Bounds on the magnetization curve of the spin-1/2 Heisenberg antiferromagnet on a modulated simple cubic lattice, J = (2/3, 1, 1/3, 1/4)

Spins 1/2 sit on an infinite simple cubic lattice with a periodic pattern of couplings. Its 3D cell has four sites (A1, A2, B1, B2), and B1(0,−1,0) is B1 shifted by (0,−1,0) cells. Each cell's twelve bonds form four symmetry classes:
class 1, J₁ = 2/3: A1–B1(0,−1,0), A1–B1(1,−1,0), A2–B2, A2–B2(1,0,0) (making chains)
class 2, J₂ = 1: B1–B2, B1–B2(0,0,−1) (making chains)
class 3, J₃ = 1/3: A1–B1, A1–B1(1,0,0), A2–B2(0,−1,0), A2–B2(1,−1,0) (making chains)
class 4, J₄ = 1/4: A1–A2, A1–A2(0,0,−1) (making chains)
H = Σ J Sᵢ·Sⱼ − h Σ Sᶻᵢ counts each bond once, with ħ = 1. Bound the ground-state energy per site e at every h ≥ 0, and the field h* at which all spins become polarized.

Decimal bounds and ranges are rounded outwards (lower ends down, upper ends up). Gaps and the trial energy's size come from the rounded bounds.

Let c₁, c₂, c₃, c₄ be the mean of ⟨S·S⟩ over each class, and m that of ⟨Sᶻ⟩, which by site letter is m = (1/2)m(A) + (1/2)m(B). Then e = (2/3)c₁ + (1/2)c₂ + (1/3)c₃ + (1/8)c₄ − hm. A piece with total spin T has Tᶻ ≤ T, so any rising line under its levels, plotted against T, is an operator inequality in Tᶻ. Averaged over the piece's symmetry copies, it holds for these means in any state. S₁, S₂, … are a piece's spins as listed, and a sum of spins shares its letter with its quantum number.

The bond A1–B1(0,−1,0) has levels −3/4, 1/4 at T = 0, 1, so c₁ ≥ max[−3/4, m(A) + m(B) − 3/4].
The bond B1–B2 likewise gives c₂ ≥ max[−3/4, 2m(B) − 3/4].
The bond A1–B1 likewise gives c₃ ≥ max[−3/4, m(A) + m(B) − 3/4].
The bond A1–A2 likewise gives c₄ ≥ max[−3/4, 2m(A) − 3/4].
(a) On the six-arm star {B1, A1, B2, A1(−1,0,0), A1(0,1,0), B2(0,0,−1), A1(−1,1,0)}, K = S₂+…+S₇ and T = S₁+K give S₁·K = (1/2)T(T+1) − (1/2)K(K+1) − 3/8. Its lowest level for each T is −1, −3/2, −2, 3/2 at T = 1/2, 3/2, 5/2, 7/2, and Tᶻ averages to 4m(A) + 3m(B). So
  2c₁ + 2c₂ + 2c₃ ≥ max[−2, 14m(A) + (21/2)m(B) − 43/4].
(b) On the four-arm star {B1, B2, A1(0,1,0), B2(0,0,−1), A1(−1,1,0)}, K = S₂+S₃+S₄+S₅ and T = S₁+K give S₁·K = (1/2)T(T+1) − (1/2)K(K+1) − 3/8. Its lowest level for each T is −1, −3/2, 1 at T = 1/2, 3/2, 5/2, and Tᶻ averages to 2m(A) + 3m(B). So
  2c₁ + 2c₂ ≥ max[−3/2, 5m(A) + (15/2)m(B) − 21/4].
(c) The six-arm star {A1, A2, B1, A2(0,0,−1), B1(1,0,0), B1(0,−1,0), B1(1,−1,0)} has the levels of (a), and Tᶻ averages to 3m(A) + 4m(B). So
  2c₁ + 2c₃ + 2c₄ ≥ max[−2, (21/2)m(A) + 14m(B) − 43/4].

Minimizing e under these, with c₁ ≤ 1/4, c₂ ≤ 1/4, c₃ ≤ 1/4, c₄ ≤ 1/4, |m(A)| ≤ 1/2 and |m(B)| ≤ 1/2, gives a broken line:
h | optimal c₁, c₂, c₃, c₄ | optimal m(A), m(B) | e ≥
0 to 1/12 | −3/4, 0, −1/4, 0 | −3/8, 3/8 | −7/12
1/12 to 13/12 | −3/8, −3/8, −1/4, −3/8 | 3/16, 3/16 | −109/192 − (3/16)h
13/12 to 7/4 | −1/4, −1/2, −1/4, 0 | 3/8, 1/8 | −1/2 − (1/4)h
7/4 to 4 | −1/6, −7/12, −1/6, 1/4 | 1/2, 1/12 | −41/96 − (7/24)h
above 4 | 1/4, 1/4, 1/4, 1/4 | 1/2, 1/2 | 13/32 − (1/2)h
As e is concave in h, and its slope is at least −1/2, only the corners need proof, each by a positive combination of the inequalities:
  h = 0: e = (1/24)c₁ + (5/24)(c₁ + c₂ + c₃) + (7/24)(c₁ + c₂) + (1/8)(c₁ + c₃ + c₄) ≥ −1/32 − 5/24 − 7/32 − 1/8 = −7/12
  h = 1/12: e = (1/24)(c₁ − m(A) − m(B)) + (5/24)(c₁ + c₂ + c₃) + (7/24)(c₁ + c₂) + (1/8)(c₁ + c₃ + c₄) ≥ −1/32 − 5/24 − 7/32 − 1/8 = −7/12
  h = 13/12: e = (7/24)(c₁ − m(A) − m(B)) + (1/8)(c₂ − 2m(B)) + (1/8)(c₄ − 2m(A)) + (1/3)(c₁ + c₂ + c₃) + (1/24)(c₁ + c₂) ≥ −7/32 − 3/32 − 3/32 − 1/3 − 1/32 = −37/48
  h = 7/4: e = (7/24)(c₁ − m(A) − m(B)) + (1/8)(c₂ − 2m(B)) + (1/3)(c₃ − m(A) − m(B)) + (1/8)(c₄ − 2m(A)) + (3/8)(c₁ + c₂) ≥ −7/32 − 3/32 − 1/4 − 3/32 − 9/32 = −15/16
  h = 4: e = (3/4)(−m(A)) + (2/3)(c₁ − m(A) − m(B)) + (1/2)(c₂ − 2m(B)) + (1/3)(c₃ − m(A) − m(B)) + (1/8)(c₄ − 2m(A)) ≥ −3/8 − 1/2 − 3/8 − 1/4 − 3/32 = −51/32

Trial states give upper bounds. In the cone state the spins have azimuth 0° at A1, 180° at A2, 180° at B1, 0° at B2 in every cell, and one polar angle θ. So e ≤ −(13/32) sin²θ + (13/32) cos²θ − (1/2)h cos θ, which is least at cos θ = (4/13)h, up to 1.
State 1 has A1 and B2 down and the rest up: c₁ = −1/4, c₂ = −1/4, c₃ = −1/4, c₄ = −1/4 and m = 0, so e ≤ −13/32.
State 2 has all spins up: c₁ = 1/4, c₂ = 1/4, c₃ = 1/4, c₄ = 1/4 and m = 1/2, so e ≤ 13/32 − (1/2)h.

The pieces are added one at a time below. Gaps are relative to 0.406, the size of the trial energy at h = 0. The last column is what the inequalities allow once e is at most the trial energy, before that is rounded.
h | e ≥ from bonds | with (a) | with (b) | with (c) | e ≤ | gap | m over its saturated value
0 | −1.219 | −0.761 | −0.678 | −0.584 | −0.406 (state 1) | 44% | ≤ 0.60
1 | −1.219 | −0.789 | −0.761 | −0.756 | −0.483 (cone) | 67% | ≤ 0.75
2 | −1.219 | −1.032 | −1.011 | −1.011 | −0.713 (cone) | 73% | 0.13 to 0.88
3 | −1.344 | −1.313 | −1.303 | −1.303 | −1.098 (cone) | 50% | 0.35 to 1.00

Above h = 4 the lower bound equals the polarized state's energy, so h* ≤ 4. The cone is lower than that state up to h = 13/4. Small tilts εu, with u = −1, 1, 2, −2 on A1, A2, B1, B2, do better. As Σ(uᵢ − uⱼ)² is 36, 32, 36 and 8 by class, they change a cell's energy by ε²/2 times hΣSᵢuᵢ² − ΣJSᵢSⱼ(uᵢ − uⱼ)² = 5h − 35/2, which is negative for h < 7/2. So 3.500 ≤ h* ≤ 4.000.